Borromean windows of AAABB and its parts, in Gaussian wells

Particles move in the three-dimensional continuum at zero total momentum, with H = Σkᵢpᵢ² + gΣxᵢⱼ v(rᵢⱼ), p = −i∇ and v(r) = −exp(−r²). Here k = ħ²/2m is 1 for A and 1 for B, and x is 0 for AA, 1 for AB and 0 for BB. Like particles are bosons. For AAB, ABB, AAAB, AABB and AAABB, numbered as written, bound the critical g above which H has negative spectrum. Which can be bound while none of their parts is?

Bounds are rounded outwards (lower ones down, upper ones up), which can only narrow a proved window. The table's ratios come from the printed bounds, and are also rounded outwards.

Counting nodes at zero energy shows that p² + gv first binds at g₀ ∈ [2.684, 2.6841]. So a pair binds at g₀(kᵢ + kⱼ)/x, which is in [5.368, 5.369] for AB.
If the kinetic energy T is at least Σaᵢⱼpᵢⱼ², with each pᵢⱼ conjugate to rᵢⱼ, then H ≥ 0 for g ≤ g₀ min(a/x). The naive shares (kᵢ + kⱼ)/(number of bodies − 1) drop each pair's overall motion, and Hall and Post's (kᵢ + kⱼ)(mᵢ + mⱼ)/Σm do not. Better still, take a simplex with squared edges Dᵢⱼ, put (Dⱼₗ − Dᵢₗ)/2Dᵢⱼ of each spectator's pₗ into pᵢⱼ, match T whenever pᵢ = −pⱼ and the rest vanish, and tune D until a is nearly proportional to x. Shares and their equations are exact rationals, used unrounded, and decimals of a/x are rounded down. In the other direction, a trial state has negative energy above g = ⟨T⟩/⟨−Σxv⟩.

AAB. For AB, the naive a/x = 1 gives 2.684, and Hall and Post's 4/3 gives 3.578. Edges D₁₂ = 38 and D₁₃ = 26 give p₁₂ = (p₁ − p₂)/2 and p₁₃ = (p₁ − p₃)/2 − (3/13)p₂. Matching needs
a₁₂ + (361/338) a₁₃ = 2
(1/4) a₁₂ + (725/676) a₁₃ = 2
so T = (4/363) p₁₂² + (676/363) (p₁₃² + p₂₃²). Now a/x ≥ 1.862, and nothing binds up to 4.997. A Gaussian with ⟨r²⟩ ≈ (4.39, 3.00) has ⟨T⟩ ≤ 2.800 and ⟨Σxv⟩ ≤ −0.3849, so its energy is negative from g = 7.275.

ABB. For AB, the naive a/x = 1 gives 2.684, and Hall and Post's 4/3 gives 3.578. Edges D₁₂ = 26 and D₂₃ = 38 give p₁₂ = (p₁ − p₂)/2 + (3/13)p₃ and p₂₃ = (p₂ − p₃)/2. Matching needs
(725/676) a₁₂ + (1/4) a₂₃ = 2
(361/338) a₁₂ + a₂₃ = 2
so T = (676/363) (p₁₂² + p₁₃²) + (4/363) p₂₃². Now a/x ≥ 1.862, and nothing binds up to 4.997. A Gaussian with ⟨r²⟩ ≈ (3.00, 4.39) has ⟨T⟩ ≤ 2.800 and ⟨Σxv⟩ ≤ −0.3849, so its energy is negative from g = 7.275.

AAAB. For AB, the naive a/x = 2/3 gives 1.789, and Hall and Post's 1 gives 2.684. Edges D₁₂ = 136 and D₁₄ = 91 give p₁₂ = (p₁ − p₂)/2 and p₁₄ = (p₁ − p₄)/2 − (45/182)(p₂ + p₃). Matching needs
(3/2) a₁₂ + 1.1168 a₁₄ ≈ 2
(1/2) a₁₂ + 1.1278 a₁₄ ≈ 2
so T ≈ 0.01939 (p₁₂² + p₁₃² + p₂₃²) + 1.765 (p₁₄² + p₂₄² + p₃₄²). Now a/x ≥ 1.764, and nothing binds up to 4.734. A Gaussian with ⟨r²⟩ ≈ (4.50, 3.00) has ⟨T⟩ ≤ 4.000 and ⟨Σxv⟩ ≤ −0.5773, so its energy is negative from g = 6.929.

AABB. For AB, the naive a/x = 2/3 gives 1.789, and Hall and Post's 1 gives 2.684. Edges D₁₂ = 41, D₁₃ = 35 and D₃₄ = 41 give p₁₂ = (p₁ − p₂)/2, p₁₃ = (p₁ − p₃)/2 − (3/35)p₂ + (3/35)p₄ and p₃₄ = (p₃ − p₄)/2. Matching needs
a₁₂ + (1681/1225) a₁₃ = 2
(1/4) a₁₂ + (3363/2450) a₁₃ + (1/4) a₃₄ = 2
(1681/1225) a₁₃ + a₃₄ = 2
so T = (1/841) p₁₂² + (1225/841) (p₁₃² + p₁₄² + p₂₃² + p₂₄²) + (1/841) p₃₄². Now a/x ≥ 1.456, and nothing binds up to 3.907. A Gaussian with ⟨r²⟩ ≈ (3.51, 3.00, 3.51) has ⟨T⟩ ≤ 4.372 and ⟨Σxv⟩ ≤ −0.7698, so its energy is negative from g = 5.680.

AAABB. For AB, the naive a/x = 1/2 gives 1.342, and Hall and Post's 4/5 gives 2.147. Edges D₁₂ = 80, D₁₄ = 64 and D₄₅ = 65 give p₁₂ = (p₁ − p₂)/2, p₁₄ = (p₁ − p₄)/2 − (1/8)(p₂ + p₃) + (1/128)p₅ and p₄₅ = (p₄ − p₅)/2. Matching needs
(3/2) a₁₂ + (25/16) a₁₄ = 2
(1/2) a₁₂ + 1.5588 a₁₄ + (1/4) a₄₅ ≈ 2
1.5472 a₁₄ + a₄₅ ≈ 2
so T ≈ 0.0001875 (p₁₂² + p₁₃² + p₂₃²) + 1.280 (p₁₄² + p₁₅² + p₂₄² + p₂₅² + p₃₄² + p₃₅²) + 0.01981 p₄₅². Now a/x ≥ 1.279, and nothing binds up to 3.432. A Gaussian with ⟨r²⟩ ≈ (3.75, 3.00, 3.06) has ⟨T⟩ ≤ 5.775 and ⟨Σxv⟩ ≤ −1.154, so its energy is negative from g = 5.005.

Sums of correlated Gaussians (their number and time in brackets) give upper bounds. The last column is the critical g relative to the g at which one of the cluster's pairs first binds, so it is at most 1.
cluster | critical g ≥ | ≤, small basis | ≤, large basis | ratio
AAB | 4.997 | 5.380 (8, 0.1 s) | 5.329 (32, 1.0 s) | [0.930, 0.993]
ABB | 4.997 | 5.381 (8, 0.1 s) | 5.329 (32, 0.8 s) | [0.930, 0.993]
AAAB | 4.734 | 5.334 (6, 0.3 s) | 5.255 (28, 2.7 s) | [0.881, 0.979]
AABB | 3.907 | 4.714 (10, 0.3 s) | 4.703 (48, 7.3 s) | [0.727, 0.877]
AAABB | 3.432 | 4.296 (6, 0.6 s) | 4.279 (28, 13 s) | [0.639, 0.798]
AAB is bound with no bound part for 5.329 < g ≤ 5.368. ABB is bound with no bound part for 5.329 < g ≤ 5.368. AAAB has negative spectrum before any pair does, but AAB is only excluded up to 4.997, so which of them binds first is undecided. AABB is bound with no bound part for 4.703 < g ≤ 4.997. AAABB has negative spectrum before any pair does, but AABB is only excluded up to 3.907, so which of them binds first is undecided.